Weighted Anderson clusters for a spin-½ Heisenberg branched chain with four sites and three pendant spins per cell

Each cell n ∈ ℤ has spins aₙ, bₙ, cₙ and dₙ of length ½ (ħ = 1), and

H = Σₙ [aₙ·bₙ + bₙ·cₙ + bₙ·dₙ + 0.25 bₙ·bₙ₊₁].

Bound the ground-state energy per cell, e, by sharing each coupling among its copies in a finite cluster, equally and then optimally.

Gaps and percentage ranges come from the printed, rounded bounds, and the ranges are rounded outwards (lower ends down, upper ends up).

If the translates of K add up to H, then e is at least K's lowest level. All bounds are verified and rounded outwards. On the consecutive sites b₁, c₁, d₁, a₂, b₂ (written b₁…b₂), equal shares give

K = a₂·b₂ + b₁·c₁ + b₁·d₁ + (1/4) b₁·b₂.

The sectors of K begin at −1.756 for total spin ½ (5 multiplets), −0.788 for 3/2 (4) and 0.8125 for 5/2 (1). So e ≥ −1.756.

On a₁…b₂, equal shares give

K = (1/2) (a₁·b₁ + a₂·b₂) + b₁·c₁ + b₁·d₁ + (1/4) b₁·b₂.

The sectors of K begin at −1.258 for total spin 0 (5 multiplets), −1.466 for 1 (9), −0.996 for 2 (5) and 0.8125 for 3 (1). So e ≥ −1.466.

The lowest multiplet has ⟨a₁·b₁⟩ = −0.25 and ⟨a₂·b₂⟩ = −0.74. To first order, moving part of a positive coupling to a copy with a higher mean raises the level. Optimizing and rounding gives

K = a₁·b₁ + b₁·c₁ + b₁·d₁ + 0.25 b₁·b₂.

The sectors of K begin at −1.1875 for total spin 0, −(5 + 2√61)/16 ≈ −1.289 for 1, −(5 + 2√61)/16 ≈ −1.289 for 2 and 0.8125 for 3. So e ≥ −1.289. These shares leave a₂ out altogether.

Matrix-product states of bond dimension χ give e ≤ −1.2694 (χ = 2), −1.2723 (χ = 4), −1.2752 (χ = 8), −1.2759 (χ = 16) and −1.2760 (χ = 32 to 48). For 14 of the 30 clusters tried, picked by their results, the table has the lower bound with equal shares, that level's total spin, and the bound with optimized shares. A gap is the distance to −1.2760 as a fraction of |e| ≈ 1.2760.

cluster | spins | states | equal shares | total spin | gap | optimized | gap | time
b₁…b₂ | 5 | 32 | −1.756 | ½ | 38% | −1.756 | 38% | 0.01 s
a₁…b₂ | 6 | 64 | −1.466 | 1 | 15% | −1.289 | 1.0% | 0.03 s
a₁…c₂ | 7 | 128 | −1.416 | ½ | 11% | −1.289 | 1.0% | 0.04 s
a₁…d₂ | 8 | 256 | −1.289 | 0 | 1.0% | −1.289 | 1.0% | 0.01 s
b₁…b₃ | 9 | 512 | −1.516 | ½ | 19% | −1.2854 | 0.74% | 0.07 s
a₁…b₃ | 10 | 1024 | −1.399 | 0 | 9.6% | −1.2835 | 0.59% | 0.2 s
a₁…c₃ | 11 | 2048 | −1.353 | ½ | 6.0% | −1.2828 | 0.53% | 0.2 s
b₁…d₃ | 11 | 2048 | −1.353 | ½ | 6.0% | −1.2828 | 0.53% | 0.3 s
a₁…d₃ | 12 | 4096 | −1.2797 | 1 | 0.29% | −1.2787 | 0.21% | 0.2 s
b₁…a₄ | 12 | 4096 | −1.353 | degenerate | 6.0% | −1.2828 | 0.53% | 0.9 s
c₁…b₄ | 12 | 4096 | −1.399 | degenerate | 9.6% | −1.2835 | 0.59% | 0.6 s
d₁…c₄ | 12 | 4096 | −1.353 | degenerate | 6.0% | −1.2828 | 0.53% | 0.8 s
a₁…a₄ | 13 | 8192 | −1.2797 | degenerate | 0.29% | −1.2787 | 0.21% | 0.2 s
a₁…b₄ | 14 | 16384 | −1.364 | 1 | 6.9% | −1.2785 | 0.20% | 3 s

So −1.2785 ≤ e ≤ −1.2760. The lower bound comes from the row a₁…b₄, whose shares are listed below. The cluster c₁…b₄, which cuts b₁·c₁, b₁·d₁, b₁·b₂ on the left and b₄·c₄, b₄·d₄, b₄·b₅ on the right, leaves an optimized gap of 0.0075, which is 2.8 times the 0.0027 of a₁…d₃, which cuts b₀·b₁ on the left and b₃·b₄ on the right. On b₁…d₃ optimizing gains 0.0702. With the rest kept equal, reweighting aₙ·bₙ, bₙ·cₙ and bₙ·dₙ alone recovers over 99.9% of the unrounded gain; bₙ·bₙ₊₁ alone, under 0.1%.

On a₁…b₄, the rounded shares below, listed from left to right, prove e ≥ −1.2785. At the optimum, some state of the lowest level gives all copies of a term one mean. The means are uncertified.

term | copies' means at equal shares | new shares | common mean at the optimum | trial state
aₙ·bₙ | −0.34, −0.34, −0.34, −0.74 | 0.14, 0.65, 0.21, 0 | −0.415 | −0.415
bₙ·cₙ | −0.45, −0.45, −0.45 | 0.14, 0.65, 0.21 | −0.415 | −0.415
bₙ·dₙ | −0.45, −0.45, −0.45 | 0.14, 0.65, 0.21 | −0.415 | −0.415
bₙ·bₙ₊₁ | −0.13, −0.13, −0.05 | 0.11, 0.13, 0.01 | −0.133 | −0.121

The classical energy is −0.8125, so fluctuations deepen it by 57.0 to 57.4%. Linear spin-wave theory gives −1.2412, above [−1.2785, −1.2760].

With coupling J on bₙ·bₙ₊₁, the cluster a₁…b₂ has these rounded best shares. The upper bounds use χ ≤ 16.

J | equal-share bound | shares of aₙ·bₙ | e ≥ | e ≤
0.125 | −1.460 | 1, 0 | −1.2675 | −1.2619
0.375 | −1.477 | 1, 0 | −1.315 | −1.292
0.5 | −1.493 | 1, 0 | −1.344 | −1.310
0.75 | −1.539 | 1, 0 | −1.414 | −1.353